Width of the first band of the optical lattice −0.5 cos 2x

An atom on the infinite line has H = −d²/dx² + V with V = −0.5 cos 2x, of period π, in recoil units. Bound the width of band 1, counting the lowest as 1.

Bounds are rounded outwards (lower ones down, upper ones up). Percentages, and bounds on the width for this V, come from the printed numbers.

V is even, so by Floquet theory gap n lies between the levels aₙ and bₙ that grow out of cos nx and sin nx. Band 1 runs from a₀ to min(a₁, b₁), and bounding all three as below shows that these are a₀ and a₁. Adding the amplitudes gives V ≥ v = −0.5.

a₀ is the lowest level among 1, cos 2x, cos 4x, …, where
V × 1 = −0.5 cos 2x
V cos 2x = −0.25 − 0.25 cos 4x
V cos 4x = −0.25 cos 2x − 0.25 cos 6x
Twice the mean of f(H − E)g, for f and g up to cos 4x, is the matrix

  [−2E, −0.5, 0]
  [−0.5, 4 − E, −0.25]
  [0, −0.25, 16 − E]

At E = −0.031 its pivots in Gaussian elimination (exact in sign) are 0.0620, −0.00126 and 65.7. As one is negative, min–max gives a₀ < −0.031. On the omitted waves H − E ≥ q² + v − E, where q ≥ 6 is the wave number. So the Schur complement is at least the matrix minus Σ uuᵀ/(q² + v − E), with u each wave's column of couplings. For the lower bound take E = −0.0311:

omitted | u | denominator
cos 6x | (0, 0, −0.25) | 36 − 0.5 + 0.0311 = 35.5311

The entries that change are
(3, 3): 16.0311 − 0.0625/35.5311 ≈ 16.02934

The pivots become 0.0622, 0.0118 and 10.7. As none is negative, a₀ ≥ −0.0311.

a₁ is the lowest level among cos x, cos 3x, cos 5x, …, where
V cos x = −0.25 cos x − 0.25 cos 3x
V cos 3x = −0.25 cos x − 0.25 cos 5x
V cos 5x = −0.25 cos 3x − 0.25 cos 7x
Up to cos 5x the matrix is

  [0.75 − E, −0.25, 0]
  [−0.25, 9 − E, −0.25]
  [0, −0.25, 25 − E]

At E = 0.7425 its pivots are 0.00750, −0.0758 and 25.1. As one is negative, a₁ < 0.7425. For the lower bound take E = 0.7424:

omitted | u | denominator
cos 7x | (0, 0, −0.25) | 49 − 0.5 − 0.7424 = 47.7576

The entries that change are
(3, 3): 24.2576 − 0.0625/47.7576 ≈ 24.25629

The pivots become 0.00760, 0.0339 and 22.4. As none is negative, a₁ ≥ 0.7424.

So 0.7734 ≤ a₁ − a₀ ≤ 0.7736. With other numbers of waves in each sector:

waves | a₀ | a₁ | uncertainty/width | time
1 | [−0.036, 0.001] | [0.7419, 0.7501] | 5.8% | 10 ms
2 | [−0.031041, −0.031009] | [0.7424287, 0.7424312] | 0.0045% | 5 ms
3 | [−0.03103940, −0.03103939] | [0.74242882, 0.74242883] | 2.6×10⁻⁶% | 2 ms

The width therefore lies in [0.77346821, 0.77346823], about 77% of the free value 1 − 0.

A band's Wannier function is centred on x = 0 if its two edges have the same parity, and on π/2 otherwise (Kohn, Zak). Certified with up to 24 waves, and rounded outwards:

band | bottom | top | centre
1 | a₀ ≥ −0.03104 | a₁ ≤ 0.74243 | 0
2 | b₁ ≥ 1.24194 | b₂ ≤ 3.99480 | 0
3 | a₂ ≥ 4.02582 | a₃ ≤ 9.00367 | 0

Changing one amplitude:

amplitude of cos 2x | width of band 1
−0.125 | [0.938, 0.939]
−0.25 | [0.880, 0.881]
−0.5 | [0.773, 0.774]
−1 | [0.592, 0.593]